Bounds on the strength of the ²A₁ → ²B₁ line of BeF

BeF has a bond of 1.37 Å, with z pointing from Be to F. Ĥ is the Coulomb Hamiltonian of 9 electrons (4 more are frozen) in 8 orbitals: 3σ² 4σ² 1π⁴ 5σ¹ of Hartree–Fock (ROHF) in cc-pVTZ, and the 3 virtual combinations closest to the ANO-RCC-MB space. Its rounded integrals define a finite-basis problem, not the continuum one. Energies are in mEh, with totals counted from E(ROHF) = −114.159 Eh. The spin-averaged Fock levels are 3σ −1552 (87% on F), 4σ −688 (97% on F), 1π −629 (95% on F), 5σ −136 (100% on Be), 2π 158 (95% on Be) and 6σ 413 (84% on Be). Percentages are uncertified weights of orbitals on atoms and, below, of vectors in excitations i → a of the ROHF determinant (only the largest are listed). The active orbitals are then relaxed to minimize the mean energy of the two states below (CASSCF), and keep their names.

ψ₀ is the lowest of 616 ²A₁ states and ψ₁ the lowest of 588 ²B₁ states (in C₂v), ω above it. In the full point group, either may be one component of a degenerate level. Bound T = |⟨ψ₁|Σx|ψ₀⟩|, with the sum over electrons, in bohr, and this component's oscillator strength f = ⅔ωT² (ω in Eh), given sharp floors under the next level of each symmetry. The trial pairs φ₀, φ₁ start from the determinant with ROHF's occupations and its best combination of single excitations (rank 0/1), and are improved by configuration interaction up to the given excitation ranks. Bounds are rounded outwards. Widths are taken from the printed bounds; other table entries, intermediate steps and diagnostics use unrounded values.

As an exception, the bounds on f come from the printed ones on T and ω. The sines s₀ and s₁ and the margin e are rounded up, and the percentage after “at least” down.

ψ₁ is 97% 5σ → 2π. The second levels, rounded down and proved by untimed Cholesky factorizations, are β = 334 for ²A₁ (86% 1π → 2π) and 295 for ²B₁ (87% 1π → 5σ). Filling the highest eigenvalues of x in these orbitals, 1.49, 0.61, 0, 0 and 0, with 9 electrons gives ‖Σx‖ ≤ 4.2.

A trial state with mean energy E and spread σ is within an angle tan θ ≤ σ/(β − E) of its target; call the resulting sines s₀ and s₁. Let t = |⟨φ₁|Σx|φ₀⟩|, and let Δ_j = √(‖Σx φ_j‖² − t²) be the size of whatever else the operator makes of φ_j. Splitting each ψ along and across its φ, Cauchy–Schwarz puts T within e = s₁Δ₀ + s₀Δ₁ + s₀s₁‖Σx‖ of t cos θ₀ cos θ₁.

At rank 2/3, tan θ₀ ≤ 80.34/(334 + 59.6) and tan θ₁ ≤ 67.49/(295 − 104.6), so s₀ = 0.201 and s₁ = 0.335. There t = 1.393, Δ₀ = 0.519 (51% 4σ → 2π and 28% 1π → 5σ) and Δ₁ = 0.476 (50% 1π → 2π and 20% 4σ 5σ → 2π²). So e = 0.335×0.519 + 0.201×0.476 + 0.201×0.335×4.2 ≈ 0.55, and T lies between 0.9235×1.393 − e and 1.393 + e, in [0.7, 2.0]. Temple's corrections σ²/(β − E) are 16.4 and 23.9, which put ω in [140, 181] about E₁ − E₀ = 164.2.
trial pair | dimensions | ms | t | Δ₀ | Δ₁ | s₀ | s₁ | T | ω | f
rank 0/1 | 1/8 | 0.4 | 1.423 | 0.492 | 0.400 | 0.805 | 0.961 | [0, 5.5] | [−1356, 766] | ≤ 16
rank 2/3 | 79/246 | 4 | 1.393 | 0.519 | 0.476 | 0.201 | 0.335 | [0.7, 2.0] | [140, 181] | [0.04, 0.49]
rank 3/4 | 258/458 | 16 | 1.392 | 0.517 | 0.475 | 0.181 | 0.307 | [0.8, 1.9] | [144, 178] | [0.06, 0.43]
rank 4/5 | 478/566 | 47 | 1.391 | 0.519 | 0.479 | 0.0316 | 0.0221 | [1.360, 1.421] | [164.37, 164.86] | [0.202, 0.222]
rank 5/6 | 588/587 | 62 | 1.391 | 0.518 | 0.479 | 0.00372 | 1.77×10⁻⁵ | [1.3887, 1.3924] | [164.484, 164.491] | [0.2114, 0.2127]
rank 6/7 | 614/588 | 68 | 1.391 | 0.518 | 0.479 | 4.94×10⁻⁵ | <10⁻⁷ | [1.390536, 1.390584] | [164.485, 164.486] | [0.212031, 0.212048]

At rank 5/6, 99% of e comes from the lower state's angle alone; the upper state is 191 below its β, and the lower one 395. At rank 6/7, where one trial state is all but exact, T's interval, of first order in the errors, is 0.0035% of its middle wide, while ω's, of second order, is 0.00061%. This space has no diffuse or outer correlating orbitals, so the real line can lie far from the model's. The starting pair gives f = 0.221, at least 4.2% too high.